Frustrated array of π junctions on the hexagonal close-packed lattice: moment bootstrap

On the infinite hexagonal close-packed lattice, each site has a phase θ and an integer charge n = −i∂/∂θ. A site has 6 in-plane bonds and 6 interlayer bonds. With θ_ij = θ_i − θ_j,
H = ½ Σ n_i² + 0.1 Σ_in-plane cos θ_ij + 0.2 Σ_interlayer cos θ_ij.
Bound the ground-state energy per site, e.

Bounds and proved ranges are rounded outwards (lower ends down, upper ends up). Gaps come from the rounded bounds.

A first lower bound is an uncertainty relation. Let C + iS = −0.1 Σ_in-plane exp i(θ − θ_j) − 0.2 Σ_interlayer exp i(θ − θ_j) around a site, so that C² + S² ≤ 3.24. For A = n − i(1/2)S, A†A ≥ 0 reads n² ≥ ½C − ¼S². A site's energy is at least ½n² − ½C ≥ (1/8)C² − ¼C − 0.405, so e ≥ −0.53.

Trial states give the upper bounds −0.0158 from a mean-field product with |⟨exp iθ⟩| = 0.53; −0.0228 from a product of clusters of 4 sites.

The bootstrap works with the moments of a large periodic lattice's ground state, which stays a ground state when averaged over the space group, complex conjugation, the global phase and (θ, n) → (−θ, −n). Let 1 be a neighbour of site 0 across an in-plane bond and 2 be a neighbour across an interlayer bond, with a prime for another such neighbour, and average over the choices. Products are Weyl-ordered. Then
e = ½⟨n²⟩ + 0.3⟨cos(θ₀ − θ₁)⟩ + 0.6⟨cos(θ₀ − θ₂)⟩.
Minimizing this under constraints that the ground state obeys gives a lower bound. For any operators O, the matrix ⟨O†O′⟩ is positive (positivity), and ⟨[H, O]⟩ = 0 (stationarity). As no O can lower the energy, the matrix G(O, O′) = ½⟨O†[H, O′] + O′†[H, O]⟩ is positive too (stability). For example,
⟨[H, n₀ exp i(θ₀ − θ₁)]⟩ = 0.05 + ¼⟨cos(θ₁ − θ₁′)⟩ + 0.6⟨cos(θ₁ − θ₂)⟩ − ⟨n₀n₁ cos(θ₀ − θ₁)⟩ + ⟨n₀² cos(θ₀ − θ₁)⟩ − 0.05⟨cos(2θ₀ − 2θ₁)⟩ − ¼⟨cos(2θ₀ − θ₁ − θ₁′)⟩ − 0.6⟨cos(2θ₀ − θ₁ − θ₂)⟩ = 0
⟨[H, n₀ exp i(θ₀ − θ₂)]⟩ = 0.1 + 0.3⟨cos(θ₁ − θ₂)⟩ + ½⟨cos(θ₂ − θ₂′)⟩ − ⟨n₀n₂ cos(θ₀ − θ₂)⟩ + ⟨n₀² cos(θ₀ − θ₂)⟩ − 0.1⟨cos(2θ₀ − 2θ₂)⟩ − 0.3⟨cos(2θ₀ − θ₁ − θ₂)⟩ − ½⟨cos(2θ₀ − θ₂ − θ₂′)⟩ = 0
G(n, n) = −0.3⟨cos(θ₀ − θ₁)⟩ − 0.6⟨cos(θ₀ − θ₂)⟩
G(exp(iθ), exp(iθ)) = 1/2
G(n exp(iθ), n exp(iθ)) = 1/8 + (3/2)⟨n²⟩ − 0.3⟨cos(θ₀ − θ₁)⟩ − 0.6⟨cos(θ₀ − θ₂)⟩
G(exp(iθ), n exp(iθ)) = 1/4 + ⟨n²⟩

The first rung is positivity for the operators 1, n₀, and n_j and exp ±iθ_0j for the 12 neighbours j of site 0. Later rungs add stationarity and stability, which grow with the moments in use, and these groups of operators (not counting any that the first rung has):
phases (13 operators): exp iθ within one step
doubles (24 operators): exp 2iθ_ij on bonds at site 0
kicks (74 operators): exp iθ_i times 1, n_i, n_j or exp iθ_ij on the same bonds
currents (48 operators): n_i exp ±iθ_ij there
Each dual certificate is checked in interval arithmetic. Its residual is controlled by a priori bounds from ⟨n²⟩ ≤ 1.9, which holds because e is at most the energy of n = 0.

Each row keeps the earlier constraints. Where there was a choice, the first column shows the gap that each candidate would leave, and the best was taken. Gaps to −0.0228 are relative to the best trial state's gain over the state n = 0, which is 0.0228.
gap if added | added | moments | largest matrix | e ≥ | gap | seconds (other candidates excluded)
– | first rung | 29 | 38 | −0.1473 | 546% | 0.03
phases 546%, doubles 546%, kicks 315%, currents 317%, stationarity 546%, stability 546% | kicks | 112 | 74 | −0.0947 | 315% | 0.1
phases 315%, doubles 315%, currents 315%, stationarity 307%, stability 314% | stationarity | 112 | 74 | −0.0928 | 307% | 0.1
phases 307%, doubles 307%, currents 305%, stability 299% | stability | 841 | 74 | −0.0909 | 299% | 2
phases 299%, doubles 298%, currents 280% | currents | 841 | 86 | −0.0867 | 280% | 4
phases 280%, doubles 277% | doubles | 1179 | 110 | −0.0859 | 277% | 9
– | phases | 1179 | 110 | −0.0859 | 277% | 9
The last rung has 106 stationarity equations. Its gap is 303% without stability, 298% without currents, 295% without stationarity, 284% without kicks, 280% without doubles and still 277% without phases.

Some optimal moments of the first and last rungs follow. They are uncertified, and quantities at an optimum use their unrounded values. Extremizing a moment on the last rung, with the energy held below the best trial state's, proves a range for it. A dash marks a first-rung moment that isn't in e, or a range that wasn't calculated.
moment | first rung | last rung | proved range
⟨n²⟩ | 0.11 | 0.16 | 0.04 to 0.39
⟨cos(θ₀ − θ₁)⟩ | −0.19 | −0.08 | −0.24 to 0.40
⟨cos(θ₀ − θ₂)⟩ | −0.24 | −0.24 | −0.48 to −0.03
⟨n₀n₁⟩ | – | −0.002 | –
⟨cos(2θ₀ − 2θ₁)⟩ | – | 0.028 | –
At the last optimum, G(exp(iθ), n exp(iθ))² ≤ G(exp(iθ), exp(iθ)) G(n exp(iθ), n exp(iθ)) reads 0.408² ≤ 0.500 × 0.526. In all, −0.0859 ≤ e ≤ −0.0228. Fitted to the last rung's moments, the operator A ≈ n₀ + 0.07i Σ_in-plane sin θ_0j + 0.22i Σ_interlayer sin θ_0j + 0.01i Σ_in-plane sin 2θ_0j + 0.039i Σ_interlayer sin 2θ_0j has ⟨A†A⟩ = 0.00013 before rounding, against 0.16 for its first term alone, so its square is a nearly tight constraint.

With kicks, stationarity, stability, currents and doubles added, at other Josephson couplings:
factor | e ≥ | trial state's e | ⟨n²⟩
1/4 | −0.0049 | −0.0012 | 0.006 to 0.030
1/2 | −0.022 | −0.004 | 0.01 to 0.14
2 | −0.278 | −0.182 | 0.12 to 0.61
4 | −0.76 | −0.63 | 0.36 to 0.83